A strict-correlation bound on the ground state of two electrons hopping on 7 sites of a face-centred cubic lattice

A finite lattice model has two spin-polarized electrons, at most one per site. With coordinates in units of 1/√2, the sites are A (2,0,0), B (1,1,0), C (1,0,1), D (0,1,1), E (2,1,1), F (2,0,2), G (1,1,2). The softened Coulomb pair energy 120/√(r² + 2) is rounded to w = 69, 60, 54 at squared distances r² = 1, 2, 3. A trap 7r² around C gives the rounded site energies v = A 7, B 7, C 0, D 7, E 7, F 7, G 7. With n_i counting the particles on site i, the Hamiltonian is Ĥ = T + Σ v_i n_i + W, where W is the total repulsion and T hops with amplitude −t = −10 along the bonds AB, AC, AE, BC, BD, BE, CD, CE, CF, CG, DG, EF, EG, FG. E₀ is its lowest eigenvalue.

Bounds are rounded outwards (lower ones down, upper ones up). Gaps come from the printed numbers.

The pair energies are
   B  C  D  E  F  G
A 69 69 54 69 60 54
B    69 69 69 54 60
C       69 69 69 69
D          60 54 69
E             69 69
F                69

Upper bounds. Without hopping, a best configuration (list of occupied sites) is AD, with repulsion 54 and site energy 14, so E₀ ≤ 68. A trial vector from diagonalizing 21 states gives E₀ ≤ 22.50, with ⟨n⟩ = A 0.38, B 0.39, C 0.24, D 0.09, E 0.15, F 0.38, G 0.39 (rounding makes them total 2.02). Gaps are relative to the 45.50 that hopping gains.

Lower bounds. For any potential u, Ĥ = (T + Σ (v_i + u_i) n_i) + (W − Σ u_i n_i). The first part describes free fermions, and is at least the sum of its lowest filled levels, which are rounded down here. The second is classical, and is at least its minimum over the 21 configurations.
1. Take u = 0. The filled levels sum to −36.94 − 3.00 = −39.94. The classical minimum is 54, at AD (tied with AG, BF and DF). So E₀ ≥ 14.06 (gap 19%).
2. Take u = −v, which leaves bare hopping. The filled levels sum to −42.02 − 10.00 = −52.02. The classical minimum is 54 + 14 = 68, at AD (tied with AG, BF and DF). So E₀ ≥ 15.98 (gap 14%).
3. Take the mean field of the trial occupations, Σ_{j≠i} w_ij ⟨n_j⟩, rounded and shifted: u = (0, 0, 20, 17, 25, 0, 0). The filled levels sum to −26.88 − 3.00 = −29.88. The classical minimum is 60 − 42 = 18, at DE. So E₀ ≥ −11.88 (gap 76%).
4. Maximize over u, which is Kohn–Sham theory with the strictly correlated functional, and round: u = (0, 3, 15, 3, 3, 0, 3). The filled levels sum to −31.49 − 1.62 = −33.11. The classical minimum is 54 − 3 = 51, at AD (tied with AG, BC, BF, CD, CE, CG and DF). So E₀ ≥ 17.89 (gap 10%).

Before u is rounded, mixtures of the free ground states and of the classical minima share one density, A 0.39, B 0.36, C 0.21, D 0.09, E 0.20, F 0.39, G 0.36 (uncertified). The determinant of the filled levels is itself a trial state, with energy at most 23.1. The gap of 4.61 has two sources: the trial vector lies 0.53 above step 4's sum of levels and 4.08 above its classical minimum. Eight of the vector's likeliest configurations are
configuration | repulsion W | Σu | W − Σu above its minimum | probability
AG | 54 | 3 | 0 | 0.144
BF | 54 | 3 | 0 | 0.144
BG | 60 | 6 | 3 | 0.132
AF | 60 | 0 | 9 | 0.102
AC | 69 | 15 | 3 | 0.062
CF | 69 | 15 | 3 | 0.062
BC | 69 | 18 | 0 | 0.057
CG | 69 | 18 | 0 | 0.057

Changing the hopping, with u optimized anew and each gap relative to that hopping's gain:
t | E₀ ≥, with u = 0 | E₀ ≥, best u | E₀ ≤ | gap
1 | 58.1 | 64.03 | 66.05 | 104%
5 | 39.8 | 43.75 | 48.03 | 21%
10 | 14.0 | 17.89 | 22.50 | 10%
15 | −11.9 | −8.02 | −3.34 | 6.6%
50 | −193.9 | −189.87 | −185.15 | 1.9%
100 | −454.0 | −449.88 | −445.17 | 0.92%